Tangent bounds for a 3D quantum dot with 12 electrons (6 up, 6 down) at coupling 2

In the 3D continuum and in oscillator units, 12 electrons (6 up, 6 down) have H = Σ (pᵢ² + rᵢ²)/2 + Σ 2/rᵢⱼ, with 66 pairs. Bound the lowest energy E.

Final and intermediate bounds are rounded outwards (lower ones down, upper ones up), with their coefficients rounded in the safe direction. Gaps come from the printed bounds.

1. No repulsion. The shells hold 1, 3, 2 up and 1, 3, 2 down, with 14 quanta in all, so E ≥ 14 + 18 = 32.

2. One tangent. 1/r is convex in r², so 1/r ≥ 3/(2d) − r²/(2d³) for any d > 0, which leaves a solvable oscillator. The sum of rᵢⱼ² is the particle number times the sum of squared distances from the centre of mass, so only the relative modes soften, to a frequency Ω. Here Ω² = 1 − 24/d³ and the constant is 198/d. Filling shells, the relative modes give at least (61/2)Ω. At and near the optimized d:
d = 2.9: Ω = √(1 − 24/2.9³) ≥ 0.1262 and E ≥ 3/2 + (61/2)·0.1262 + 198/2.9 ≥ 73.62
d = 3.2: Ω = √(1 − 24/3.2³) ≥ 0.5172 and E ≥ 3/2 + (61/2)·0.5172 + 198/3.2 ≥ 79.14
d = 4: Ω = √(1 − 24/4³) ≥ 0.7905 and E ≥ 3/2 + (61/2)·0.7905 + 198/4 ≥ 75.11

3. Onsager's smearing. Smear each electron over a ball of radius 0.44R, which can only lower the repulsion, and add an opposite ball of charge 12 and radius R at their centre of mass. The field's energy is positive, a ball's own is 0.6Q²/radius, and the big one's potential at a distance s is at least 12(3R² − s²)/(2R³). So Σ 1/rᵢⱼ ≥ C/R − Σ rᵢⱼ²/(2R³), with C = 1.5·12² − 0.3·12²·0.44² − 0.6·12² − 0.6·12/0.44 ≥ 104.8, where step 2 had 99.
R = 3.2: Ω = √(1 − 24/3.2³) ≥ 0.5172 and E ≥ 3/2 + (61/2)·0.5172 + 209.6/3.2 ≥ 82.77

4. A determinant. Fill the unit oscillator's orbitals, labelled by Cartesian quanta: (0,0,0) (1,0,0) (0,1,0) (0,0,1) (1,1,0) (0,1,1) for spin up; (0,0,0) (1,0,0) (0,1,0) (0,0,1) (1,1,0) (1,0,1) for spin down. The pair distribution follows from the form factors ⟨a|e^(ik·r)|b⟩, quoted without e^(−x/2), where x = k²/2. Each mode contributes the Laguerre polynomial Lₙ(y) on the diagonal, and the squared modulus (m!/n!)y^(n−m)[Lₘ^(n−m)(y)]² between m < n quanta, with y half the square of that component of k.
Averaged over directions, the square of the diagonal form factors' sum is 144 − 112x + 424x²/15 − 88x³/35 + 4x⁴/45.
Exchange removes the sum of all squared moduli, 6 + 5x²/3 + 8x⁴/315 (spin up) and 6 + 5x²/3 + 8x⁴/315 (spin down).
Halving the rest, Σ⟨e^(ik·rᵢⱼ)⟩ = (66 − 56x + 187x²/15 − 44x³/35 + 2x⁴/105)e^(−x). By Fourier transformation, xʲe^(−x) adds to ⟨rˢ⟩ the Gaussian's value times (−s/2)(1 − s/2)…(j − 1 − s/2).
In Σ⟨1/rᵢⱼ⟩ the powers of x count as 1, 1/2, 3/4, 15/8, … times √(2/π), which gives (66 − 28 + 9.35 − 33/14 + 1/8)·√(2/π) ≤ 35.999.
No particle can lose a quantum, so the centre of mass is in its ground state, and the relative motion has the oscillator energy 14 + 33/2 = 61/2, half of it kinetic.

5. The upper bound. Stretching only the relative coordinates by t gives ⟨H⟩ ≤ 3/2 + 61/(4t²) + 61t²/4 + 71.998/t. At t = 1.45, E ≤ 90.48.

Result: 82.77 ≤ E ≤ 90.48. Relative to the trial energy's rise above step 1, 58.48, the gaps are 19.4% (one tangent) and 13.2% (Onsager). The trial state's pairs have an rms distance of 1.45·√(12·(61/2)/66) ≈ 3.41 and a mean 1/r of 0.376, where step 2's tangent at d = 3.2 credits them with 0.291.

The smearing and the same determinant at other couplings, with gaps relative to the upper bound's rise above 32:
Coupling 0.4: 43.654 ≤ 3/2 + (61/2)·√(1 − 4.8/2.5³) + 41.92/2.5 ≤ E ≤ 3/2 + (61/4)(1.11² + 1/1.11²) + 14.3996/1.11 ≤ 45.640, a gap of 14.6%
Coupling 1.2: 64.384 ≤ 3/2 + (61/2)·√(1 − 14.4/2.9³) + 125.76/2.9 ≤ E ≤ 3/2 + (61/4)(1.3² + 1/1.3²) + 43.1988/1.3 ≤ 69.527, a gap of 13.7%
Coupling 3: 103.54 ≤ 3/2 + (61/2)·√(1 − 36/3.5³) + 314.4/3.5 ≤ E ≤ 3/2 + (61/4)(1.6² + 1/1.6²) + 107.997/1.6 ≤ 114.00, a gap of 12.8%
Coupling 5: 140.37 ≤ 3/2 + (61/2)·√(1 − 60/4.06³) + 524/4.06 ≤ E ≤ 3/2 + (61/4)(1.86² + 1/1.86²) + 179.995/1.86 ≤ 155.44, a gap of 12.2%
Coupling 10: 217.2 ≤ 3/2 + (61/2)·√(1 − 120/5³) + 1048/5 ≤ E ≤ 3/2 + (61/4)(2.3² + 1/2.3²) + 359.99/2.3 ≤ 241.58, a gap of 11.6%

Second case. 12 electrons (6 up, 6 down) have H = Σ (pᵢ² + rᵢ²)/2 + Σ 1/(4rᵢⱼ), with 66 pairs.

1. No repulsion. As in the last case.

2. One tangent. Here Ω² = 1 − 3/d³ and the constant is 24.75/d. Filling shells, the relative modes give at least (61/2)Ω. At and near the optimized d:
d = 2.2: Ω = √(1 − 3/2.2³) ≥ 0.8475 and E ≥ 3/2 + (61/2)·0.8475 + 24.75/2.2 ≥ 38.598
d = 2.5: Ω = √(1 − 3/2.5³) ≥ 0.8988 and E ≥ 3/2 + (61/2)·0.8988 + 24.75/2.5 ≥ 38.813
d = 3.1: Ω = √(1 − 3/3.1³) ≥ 0.9483 and E ≥ 3/2 + (61/2)·0.9483 + 24.75/3.1 ≥ 38.407

3. Onsager's smearing. Smear each electron over a ball of radius 0.44R, which can only lower the repulsion, and add an opposite ball of charge 12 and radius R at their centre of mass. The field's energy is positive, a ball's own is 0.6Q²/radius, and the big one's potential at a distance s is at least 12(3R² − s²)/(2R³). So Σ 1/rᵢⱼ ≥ C/R − Σ rᵢⱼ²/(2R³), with C = 1.5·12² − 0.3·12²·0.44² − 0.6·12² − 0.6·12/0.44 ≥ 104.8, where step 2 had 99.
R = 2.4: Ω = √(1 − 3/2.4³) ≥ 0.8848 and E ≥ 3/2 + (61/2)·0.8848 + 26.2/2.4 ≥ 39.403

4. A determinant. As in the last case.

5. The upper bound. Stretching only the relative coordinates by t gives ⟨H⟩ ≤ 3/2 + 61/(4t²) + 61t²/4 + 8.9998/t. At t = 1.07, E ≤ 40.691.

Result: 39.403 ≤ E ≤ 40.691. Relative to the trial energy's rise above step 1, 8.691, the gaps are 21.6% (one tangent) and 14.8% (Onsager). The trial state's pairs have an rms distance of 1.07·√(12·(61/2)/66) ≈ 2.52 and a mean 1/r of 0.510, where step 2's tangent at d = 2.5 credits them with 0.397.

The smearing and the same determinant at other couplings, with gaps relative to the upper bound's rise above 32:
Coupling 0.05: 33.5167 ≤ 3/2 + (61/2)·√(1 − 0.6/2.3³) + 5.24/2.3 ≤ E ≤ 3/2 + (61/4)(1.015² + 1/1.015²) + 1.79995/1.015 ≤ 33.7869, a gap of 15.1%
Coupling 0.15: 36.495 ≤ 3/2 + (61/2)·√(1 − 1.8/2.4³) + 15.72/2.4 ≤ E ≤ 3/2 + (61/4)(1.04² + 1/1.04²) + 5.39985/1.04 ≤ 37.287, a gap of 15.0%
Coupling 0.375: 42.955 ≤ 3/2 + (61/2)·√(1 − 4.5/2.5³) + 39.3/2.5 ≤ E ≤ 3/2 + (61/4)(1.1² + 1/1.1²) + 13.499625/1.1 ≤ 44.829, a gap of 14.6%
Coupling 0.625: 49.785 ≤ 3/2 + (61/2)·√(1 − 7.5/2.6³) + 65.5/2.6 ≤ E ≤ 3/2 + (61/4)(1.17² + 1/1.17²) + 22.499375/1.17 ≤ 52.747, a gap of 14.3%
Coupling 1.25: 65.596 ≤ 3/2 + (61/2)·√(1 − 15/2.9³) + 131/2.9 ≤ E ≤ 3/2 + (61/4)(1.3² + 1/1.3²) + 44.99875/1.3 ≤ 70.911, a gap of 13.7%